A spin-8 Bose gas with collision energies 0, 3, 3, 3, 4, 5, 6, 7, 8: bounds for all particle numbers

N bosons of spin f = 8 share one spatial mode, so each has 17 states. With n_F the number of pairs of total spin F = 0, 2, 4, 6, 8, 10, 12, 14, 16,
H = 3 n₂ + 3 n₄ + 3 n₆ + 4 n₈ + 5 n₁₀ + 6 n₁₂ + 7 n₁₄ + 8 n₁₆.
Bound the ground-state energy E_N for every N, and the energy per pair e = lim 2E_N/N².

Bounds are rounded outwards (lower ones down, upper ones up), and the certificate's constant and x_F terms down. Gaps and percentages come from the printed numbers, and pair fractions are rounded to sum to 1.

The energy per pair is linear in the fractions x_F of pairs with each F, and any condensate bounds it from above. In one Zeeman state the x_F are squared Clebsch–Gordan coefficients, and the energies are about 8 for |8⟩, 7.516 for |7⟩, 7.052 for |6⟩, 6.611 for |5⟩, 6.201 for |4⟩, 5.831 for |3⟩, 5.663 for |2⟩, 5.578 for |1⟩ and 5.376 for |0⟩. The lowest has x = (1/17, 24/323, 324/4199, 600/7429, 490/5681, 3528/37145, 23716/215441, 163592/1151495, 1840410/6678671). Among all superpositions of two Zeeman states, the following have the two lowest interior minima. The state √p |7⟩ + √(1 − p) |−7⟩ has at most (233/31) p² + (233/31) (1 − p)² + 6.25018 p(1 − p), which is at most 5.3207 at p = 1/2. The state √p |8⟩ + √(1 − p) |−8⟩ has at most 8 p² + 8 (1 − p)² + 5.35173 p(1 − p), which is at most 5.3380 at p = 1/2. A search over all 17 amplitudes finds nothing below the best of these, so e ≤ 5.3207, with x ≈ (0.059, 0.081, 0.010, 0.160, 0.146, 0.040, 0.004, 0.242, 0.258).

For k = 1, …, 16, the rank-k multipole's square, N + 2 Σ R_k(F) n_F with the 6j symbol R_k(F) = 17{8 8 F; 8 8 k}, isn't negative. So G_k = Σ R_k(F) x_F ≥ −1/(N − 1), which tends to 0. Minimizing over the x_F under such conditions bounds e from below. Start from e ≥ 0 at x₀ = 1, and each time impose the violated one that gains most. Only the closest runners-up are named, and bounds come from the unrounded minima.
1. G₁ = (−72 x₀ − 69 x₂ − 62 x₄ − 51 x₆ − 36 x₈ − 17 x₁₀ + 6 x₁₂ + 33 x₁₄ + 64 x₁₆)/72 is −1 there. Imposing G₁ ≥ 0 gives e ≥ 4.2352, at x₀ = 8/17 and x₁₆ = 9/17. In its place, G₃ (which was −1.0) would give 2.5239, G₉ (which was −1.0) would give 2.3147 and G₅ (which was −1.0) would give 2.1828.
2. G₉ = (−17480 x₀ + 5175 x₂ + 690 x₄ − 3915 x₆ + 5084 x₈ − 5309 x₁₀ + 5110 x₁₂ + 2761 x₁₄ + 64 x₁₆)/17480 is −0.469 there. Imposing G₉ ≥ 0 gives e ≥ 5.0957, at x₀ = 16/119, x₈ = 16/35 and x₁₆ = 243/595. In its place, G₁₃ (which was −0.47) would give 5.0484, G₁₁ (which was −0.47) would give 4.9424 and G₁₅ (which was −0.47) would give 4.9374.
3. G₁₁ = (−78660 x₀ + 38985 x₂ − 29325 x₄ + 25845 x₆ − 25074 x₈ + 19861 x₁₀ + 17561 x₁₂ + 1721 x₁₄ + 16 x₁₆)/78660 is −0.280 there. Imposing G₁₁ ≥ 0 gives e ≥ 5.1989, at x₀ ≈ 0.156, x₆ ≈ 0.075, x₁₂ ≈ 0.589 and x₁₆ ≈ 0.180. In its place, G₁₅ (which was −0.091) would give 5.1793.
4. G₇ = (−511290 x₀ − 27807 x₂ + 214705 x₄ − 106035 x₆ − 79875 x₈ + 162565 x₁₀ − 159159 x₁₂ + 200265 x₁₄ + 16900 x₁₆)/511290 is −0.349 there. Imposing G₇ ≥ 0 gives e ≥ 5.2638, at x₀ ≈ 0.136, x₂ ≈ 0.255, x₁₂ ≈ 0.005, x₁₄ ≈ 0.365 and x₁₆ ≈ 0.239. In its place, G₁₅ (which was −0.13) would give 5.2448.
5. G₃ = (−1596 x₀ − 1211 x₂ − 469 x₄ + 301 x₆ + 714 x₈ + 505 x₁₀ − 231 x₁₂ − 735 x₁₄ + 784 x₁₆)/1596 is −0.381 there. Imposing G₃ ≥ 0 gives e ≥ 5.2971, at x₀ ≈ 0.0519, x₂ ≈ 0.0347, x₆ ≈ 0.2366, x₈ ≈ 0.1561, x₁₄ ≈ 0.3068 and x₁₆ ≈ 0.2139. In its place, G₁₃ (which was −0.034) would give 5.2945.
6. G₁₃ ≈ −x₀ + 0.3969 x₂ − 0.095 x₄ − 0.202 x₆ + 0.354 x₈ + 0.202 x₁₀ + 0.0282 x₁₂ + 0.001 x₁₄ + 5×10⁻⁶ x₁₆ is −0.0304 there. Imposing G₁₃ ≥ 0 gives e ≥ 5.3175, at x₀ ≈ 0.059, x₂ ≈ 0.075, x₆ ≈ 0.168, x₈ ≈ 0.155, x₁₀ ≈ 0.040, x₁₄ ≈ 0.258 and x₁₆ ≈ 0.245. In its place, G₄ (which was −0.093) would give 5.3066.
All 16 now hold. As Σ x_F = 1,
3 x₂ + 3 x₄ + 3 x₆ + 4 x₈ + 5 x₁₀ + 6 x₁₂ + 7 x₁₄ + 8 x₁₆ ≥ 5.31758 + 2.9394 G₁ + 0.44082 G₉ + 0.42317 G₁₁ + 0.75535 G₇ + 0.087414 G₃ + 0.67143 G₁₃ + 0.12623 x₄ + 0.44294 x₁₂,
so for every N, 5.31758 N(N − 1) − 5.317584 N ≤ 2E_N ≤ 5.3207 N(N − 1). This certificate is rounded.

Unrounded, the best condensate has, for k ≤ 8, G₁ = 0, G₂ ≈ 0.27, G₃ = 0, G₄ ≈ 0.019, G₅ = 0, G₆ ≈ 0.21, G₇ = 0, G₈ ≈ 0.15. With its energy rounded up to 5.3207, the excess of 0.00312 over 5.31758 comes from the certificate's terms (multiplier times value in the unrounded state), led by 0.44294·0.00395 for x₁₂ (56%) and 0.12623·0.0101 for x₄ (41%). The other 3% is rounding.

Any q of the bosons have at least the q-particle ground energy, so that energy per pair also bounds e. It can be taken for the plain H, or after subtracting the best multiples of the G_k.
q | levels | e ≥, plain | e ≥, with G_k | gap | time
2 | 9 | 0.0000 | 5.3175 | 0.86% | 4 ms
3 | 41 | 3.5878 | 5.3175 | 0.86% | 0.4 s
4 | 177 | 3.5878 | 5.3184 | 0.62% | 2 s
Gaps are shares of 871/153 − 5.3207, the gain over the mean pair energy. So 5.3184 ≤ e ≤ 5.3207, with the lower bound from the row q = 4, whose own certificate isn't printed. With the energy capped at that upper bound, the linear program proves that the optimal condensate has 0.055 ≤ x₀ and a spin per boson, √(72 G₁), of at most 0.28.

At finite N, the bounds on E_N are:
N | ≥ (same certificate) | ≥ (linear program at this N) | ≤ (diagonalization) | ≤ (condensate)
4 | 21.2 | 21.2 | 21.6 | 32.0
5 | 39.8 | 39.8 | 43.1 | 53.3
6 | 63.8 | 63.8 | 64.6 | 79.9
8 | 127.6 | 127.6 | 129.1 | 149.0